A waveguide of width 4 with three bulges

x | 0 | 1 | 3 | 6 | 9 | 11 | 13 | 15 | 21 | 23 | 26 | 28 | 34
ceiling | 4 | 5 | 6 | 4 | 5 | 1 | 3 | 4 | 2 | −1 | 1 | 3 | 0
floor | 0 | −1 | 0 | −1 | 0 | −1 | −2 | −1 | −3 | −4 | −3 | −2 | −4

Two hard walls run straight between these heights, and level beyond them. Bound the eigenvalues λₙ of −∇² below the continuum.

Bounds are rounded outwards (lower ones down, upper ones up), and all levels with the potential V are rounded down. Gaps and percentages come from the printed numbers, and those over 300% keep two significant digits.

The continuum's edge is π²/16 = 0.6168503. A cross-section of width w costs at least V = π²/w², so the lowest level of −f″ + Vf is a lower bound. Trial states f(x) times the local transverse ground state instead see W = V + (π²(a² + ab + b²)/3 + (a − b)²/4)/w², where a and b are the floor's and ceiling's slopes. So every level of −f″ + Wf is an upper bound (Born–Huang).

x | w | a, b | Ww²
0 to 1 | 4 to 6 | −1, 1 | 4π²/3 + 1 = 14.16
1 to 3 | 6 | 1/2, 1/2 | 5π²/4 = 12.34
3 to 6 | 6 to 5 | −1/3, −2/3 | 34π²/27 + 1/36 = 12.46
6 to 9 | 5 | 1/3, 1/3 | 10π²/9 = 10.97
9 to 11 | 5 to 2 | −1/2, −2 | 11π²/4 + 9/16 = 27.70
11 to 13 | 2 to 5 | −1/2, 1 | 5π²/4 + 9/16 = 12.90
13 to 15 | 5 | 1/2, 1/2 | 5π²/4 = 12.34
15 to 21 | 5 | −1/3, −1/3 | 10π²/9 = 10.97
21 to 23 | 5 to 3 | −1/2, −3/2 | 25π²/12 + 1/4 = 20.81
23 to 26 | 3 to 4 | 1/3, 2/3 | 34π²/27 + 1/36 = 12.46
26 to 28 | 4 to 5 | 1/2, 1 | 19π²/12 + 1/16 = 15.69
28 to 34 | 5 to 4 | −1/3, −1/2 | 127π²/108 + 1/144 = 11.61

At the energy edge − κ², the solution that decays on the left starts with f′/f = κ. By Sturm, a level lies lower exactly if f has a node or ends with f′/f < −κ. In unit steps, integrate with each step's least V at κ = 0.5, and with its largest W at κ = 0.33. The integration carries unrounded values.

to x | w there | least V | f′/f | largest W | f′/f
1 | 6 | 0.274 | 0.267 | 0.885 | 0.515
2 | 6 | 0.274 | 0.134 | 0.343 | 0.220
3 | 6 | 0.274 | 0.034 | 0.343 | 0.036
4 | 17/3 | 0.274 | −0.060 | 0.388 | −0.086
5 | 16/3 | 0.307 | −0.128 | 0.438 | −0.172
6 | 5 | 0.347 | −0.170 | 0.498 | −0.220
7 | 5 | 0.395 | −0.172 | 0.439 | −0.376
8 | 5 | 0.395 | −0.173 | 0.439 | −0.726
9 | 5 | 0.395 | −0.176 | 0.439 | −3.102
10 | 7/2 | 0.395 | −0.180 | 2.262 | node
11 | 2 | 0.806 | 0.243 | 6.926 | –
12 | 7/2 | 0.806 | 0.517 | 3.225 | –
13 | 5 | 0.395 | 0.360 | 1.053 | –
14 | 5 | 0.395 | 0.286 | 0.493 | –
15 | 5 | 0.395 | 0.244 | 0.493 | –
16 | 5 | 0.395 | 0.219 | 0.439 | –
17 | 5 | 0.395 | 0.203 | 0.439 | –
18 | 5 | 0.395 | 0.192 | 0.439 | –
19 | 5 | 0.395 | 0.184 | 0.439 | –
20 | 5 | 0.395 | 0.179 | 0.439 | –
21 | 5 | 0.395 | 0.176 | 0.439 | –
22 | 4 | 0.395 | 0.173 | 1.301 | –
23 | 3 | 0.617 | 0.349 | 2.312 | –
24 | 10/3 | 0.888 | 0.612 | 1.384 | –
25 | 11/3 | 0.734 | 0.608 | 1.121 | –
26 | 4 | 0.617 | 0.537 | 0.926 | –
27 | 9/2 | 0.487 | 0.431 | 0.981 | –
28 | 5 | 0.395 | 0.321 | 0.775 | –
29 | 29/6 | 0.395 | 0.265 | 0.497 | –
30 | 14/3 | 0.422 | 0.253 | 0.533 | –
31 | 9/2 | 0.453 | 0.271 | 0.573 | –
32 | 13/3 | 0.487 | 0.307 | 0.618 | –
33 | 25/6 | 0.526 | 0.354 | 0.669 | –
34 | 4 | 0.568 | 0.408 | 0.726 | –

The first ends above −0.5 with no node, so no level is below 0.3668. The second has a node, so λ₁ ≤ 0.5080. These and finer steps give these levels, where with V only the first is a bound:

step | levels with V | with W
1 | 0.3721, 0.4473, 0.5106, 0.5436, 0.60711 | 0.5037, 0.5423
1/4 | 0.3857, 0.4584, 0.5281, 0.5757 | 0.4782, 0.5337
1/32 | 0.3902, 0.4613, 0.5335, 0.5840 | 0.4719, 0.5317

Cutting off a lead 1.5 widths down with a Robin wall of coefficient κ leaves a tail that costs at least its threshold minus κ². So λₙ is at least the smaller of that and the cut region's n-th level, which finite elements bound by Lehmann–Goerisch. The same functions, with tails that decay at the rate κ, give upper bounds. Binding is the edge minus the upper bound.

n | κ | lower | upper | binding/edge | gap/binding
1 | 0.4282 | 0.433433 | 0.433442 | 29.7% | 0.0049%
2 | 0.3175 | 0.515979 | 0.515984 | 16.4% | 0.0050%
3 | 0.08628 | 0.609398 | 0.609404 | 1.21% | 0.081%

Neumann cuts at x = 0 and 34 leave level 4 at or above 0.6211, so exactly three levels lie below the edge. Of the binding energies of the first three, in steps of 1/32, V gives 124%, 154% and 1100%, and W gives 79%, 84% and nothing. The stepped V also has one spurious level.